Casimir bounds for Ni₈Cu₆ as a triakis octahedron

Sites 1, 3, 5, 7, 9, 11, 13, 14 are Ni²⁺ (s = 1); sites 2, 4, 6, 8, 10, 12 are Cu²⁺ (s = 1/2). H = Σ J Sᵢ·Sⱼ over 36 bonds (model values, cm⁻¹):
J = 40 on 1–2, 1–4, 1–12, 2–7, 4–5, 5–6, 5–10, 6–7, 7–8, 8–11, 10–11, 11–12
J = 20 on 2–3, 2–14, 3–4, 3–6, 4–13, 6–9, 8–9, 8–14, 9–10, 10–13, 12–13, 12–14
J = 10 on 2–4, 2–6, 2–8, 2–12, 4–6, 4–10, 4–12, 6–8, 6–10, 8–10, 8–12, 10–12
Bound E₀, the lowest of its 419,904 energies, by splitting H into solvable pieces.

Bounds, including those in the coupled state's steps, are rounded outwards (lower ones down, upper ones up). Gaps, the slack and its shares come from the printed numbers.

If H is a sum of pieces, E₀ is at least the sum of their lowest eigenvalues. S(A) sums the spins on the sites A, so S(A)² = Σ s(s+1) + 2Σ Sᵢ·Sⱼ. Two such spins of sizes a and b, coupled to c (written a ⊗ b → c), have S(A)·S(B) = [c(c+1) − a(a+1) − b(b+1)]/2. Images are under the 24 symmetries generated by (2 4)(5 7)(8 10)(13 14), (1 7 5)(2 6 4)(8 10 12)(9 13 14) and (1 7)(3 14)(4 8)(5 11)(6 12)(9 13).

Minimizing each bond, E₀ ≥ −12×40×(1/2)×(1 + 1) − 12×20×(1/2)×(1 + 1) − 12×10×(1/2)×(1/2 + 1) = −810. That would need S₂·S(1,3,4,6,7,8,12,14) = −4×1 − 4×0.75 = −7, below its minimum −3.5.

A star is a site with some of its neighbours. A linear program shares the couplings among stars:
  5 S₂·S(1,3,4,7,14) ≥ −5×(1/2)×(9/2 + 1) = −13.75 [24 images]
  20 S₂·S(1,7) ≥ −20×(1/2)×(2 + 1) = −30; likewise S₄·S(1,5), S₆·S(5,7), S₈·S(7,11), S₁₀·S(5,11) and S₁₂·S(1,11)
Pairs in several pieces get their full J: 20 + 4×5 = 40 on 1–2; 4×5 = 20 on 2–3; 2×5 = 10 on 2–4 (and pairs equivalent by symmetry). So E₀ ≥ −24×13.75 − 6×30 = −510. No weights do better: ⟨Sᵢ·Sⱼ⟩ = −0.75 on 1–2; −0.5 on 2–3; −0.25 on 2–4 (and images) obeys all such inequalities at this energy. But it makes S(1,2,4,12)² = 4.25 + 2×(−3×0.75 − 3×0.25) = −1.75, below its minimum 0.75.

Adding triangles and tetrahedra:
  20 S₂·S(1,3,7,14) ≥ −20×(1/2)×(4 + 1) = −50 [6 images]
  5 S(1,2,4,12)² ≥ 5×(1/2)×(3/2) = 3.75; likewise S(2,6,7,8)², S(4,5,6,10)² and S(8,10,11,12)²
  10 S₂·S(1,7) ≥ −10×(1/2)×(2 + 1) = −15; likewise S₄·S(1,5), S₆·S(5,7), S₈·S(7,11), S₁₀·S(5,11) and S₁₂·S(1,11)
Pairs in several pieces get their full J: 20 + 2×10 = 40 on 1–2 (and pairs equivalent by symmetry). Subtract the squares' s(s+1) terms, 60×0.75 + 20×2 = 85. So E₀ ≥ −6×50 + 4×3.75 − 6×15 − 85 = −460. Bicliques such as S(2,4)·S(1,3,6,12) gain nothing.

Any state's mean energy bounds E₀ from above. A collinear state with 2, 4, 6, 8, 10, 12 down frustrates 2–4, 2–6, 2–8, 2–12, 4–6, 4–10, 4–12, 6–8, 6–10, 8–10, 8–12, 10–12 and gives −12×20 − 12×10 + 12×2.5 = −330. In a coupled state Sᵢ acts as gᵢS(A) (projection theorem), with g = 1 at first. Joining A to B adds the energy K times the product S(A)·S(B), where K = Σ J gᵢgⱼ over the bonds between them:
  Align S(1,5,13) to 3: g = 1/3.
  Align S(2,6) to 1: g = 1/2, inner bonds 10×0.25 = 2.5.
  Align S(7,9) to 2: g = 1/2.
  S(1,5,13) with S₄, 3 ⊗ 1/2 → 5/2: product (8.75 − 12 − 0.75)/2 = −2, K = 2×40×(1/3) + 20×(1/3) = 100/3, energy −200/3; g scales by (12 − 2)/8.75 = 8/7 and −1/7.
  S(1,4,5,13) with S₁₁, 5/2 ⊗ 1 → 7/2: product (15.75 − 8.75 − 2)/2 = 2.5, K = 0, energy 0; g scales by (8.75 + 2.5)/15.75 = 5/7 and 2/7.
  S(1,4,5,11,13) with S₁₀, 7/2 ⊗ 1/2 → 3: product (12 − 15.75 − 0.75)/2 = −2.25, K = 10×(−5/49) + 40×(40/147) + 40×(2/7) + 20×(40/147) = 1310/49, energy −5895/98; g scales by (15.75 − 2.25)/12 = 9/8 and −1/8.
  S(1,4,5,10,11,13) with S₁₄, 3 ⊗ 1 → 4: product (20 − 12 − 2)/2 = 3, K = 0, energy 0; g scales by (12 + 3)/20 = 3/4 and 1/4.
  S(1,4,5,10,11,13,14) with S₁₂, 4 ⊗ 1/2 → 7/2: product (15.75 − 20 − 0.75)/2 = −2.5, K = 40×(45/196) + 10×(−135/1568) + 10×(−3/32) + 40×(27/112) + 20×(45/196) + 20×(1/4) = 10435/392, energy < −66.549; g scales by (20 − 2.5)/15.75 = 10/9 and −1/9.
  S(1,4,5,10…14) with S(7,9), 7/2 ⊗ 2 → 11/2: product (35.75 − 15.75 − 6)/2 = 7, K = 20×(−5/48)×(1/2) = −25/24, energy −175/24; g scales by (15.75 + 7)/35.75 = 7/11 and 4/11.
  S(1,4,5,7,9…14) with S₈, 11/2 ⊗ 1/2 → 5: product (30 − 35.75 − 0.75)/2 = −3.25, K = 40×(2/11) + 20×(2/11) + 10×(−35/528) + 40×(15/88) + 10×(−7/99) + 20×(35/198) = 15755/792, energy < −64.651; g scales by (35.75 − 3.25)/30 = 13/12 and −1/12.
  S(1,4,5,7…14) with S₃, 5 ⊗ 1 → 6: product (42 − 30 − 2)/2 = 5, K = 20×(−325/4928) < −1.3189, energy < −6.594; g scales by (30 + 5)/42 = 5/6 and 1/6.
  S(1,3,4,5,7…14) with S(2,6), 6 ⊗ 1 → 5: product (30 − 42 − 2)/2 = −7, K > 17.1360, energy < −119.952.
So E₀ ≤ 2.5 − 200/3 − 5895/98 − 66.549 − 175/24 − 64.651 − 6.594 − 119.952 < −389.35, with S = 5.

method | certified E₀ | relative gap to −423.19
36 bonds | ≥ −810.00 | 91%
+ 1514 stars | ≥ −510.00 | 21%
+ 40 triangles and tetrahedra | ≥ −460.00 | 8.7%
+ 150 bicliques | ≥ −460.00 | 8.7%
+ mixtures of S(A)², S(B)², S(A)·S(B) on pairs, ≤ 6 connected sites, stars or bicliques (0.2 s) | ≥ −456.80 | 7.9%
SDP, ⟨O†O⟩ ≥ 0 for O linear in the spins (10 moments, <0.1 s) | ≥ −791.82 | 87%
SDP, O quadratic (217 moments, 0.3 s) | ≥ −425.79 | 0.61%
collinear | ≤ −330.00 | 22%
coupled | ≤ −389.35 | 8.0%
matrix-product state (80 multiplets kept, S = 5, 2 s) | ≤ −423.19 | 0

Uncertified ⟨Sᵢ·Sⱼ⟩, averaged over images, in the matrix-product state (coupled state in brackets): −0.660 (−0.590) on 1–2, −0.546 (−0.553) on 2–3, 0.205 (0.223) on 2–4. The last split's slack, −423.19 + 460 = 36.81, divides among its pieces by how far their means in that state (from unrounded correlations) exceed their minima:
piece | mean | minimum | share with images
5 S(1,2,4,12)² | 7.6 | 3.75 | 42%
10 S₂·S(1,7) | −13.2 | −15 | 29%
20 S₂·S(1,3,7,14) | −48.23 | −50 | 29%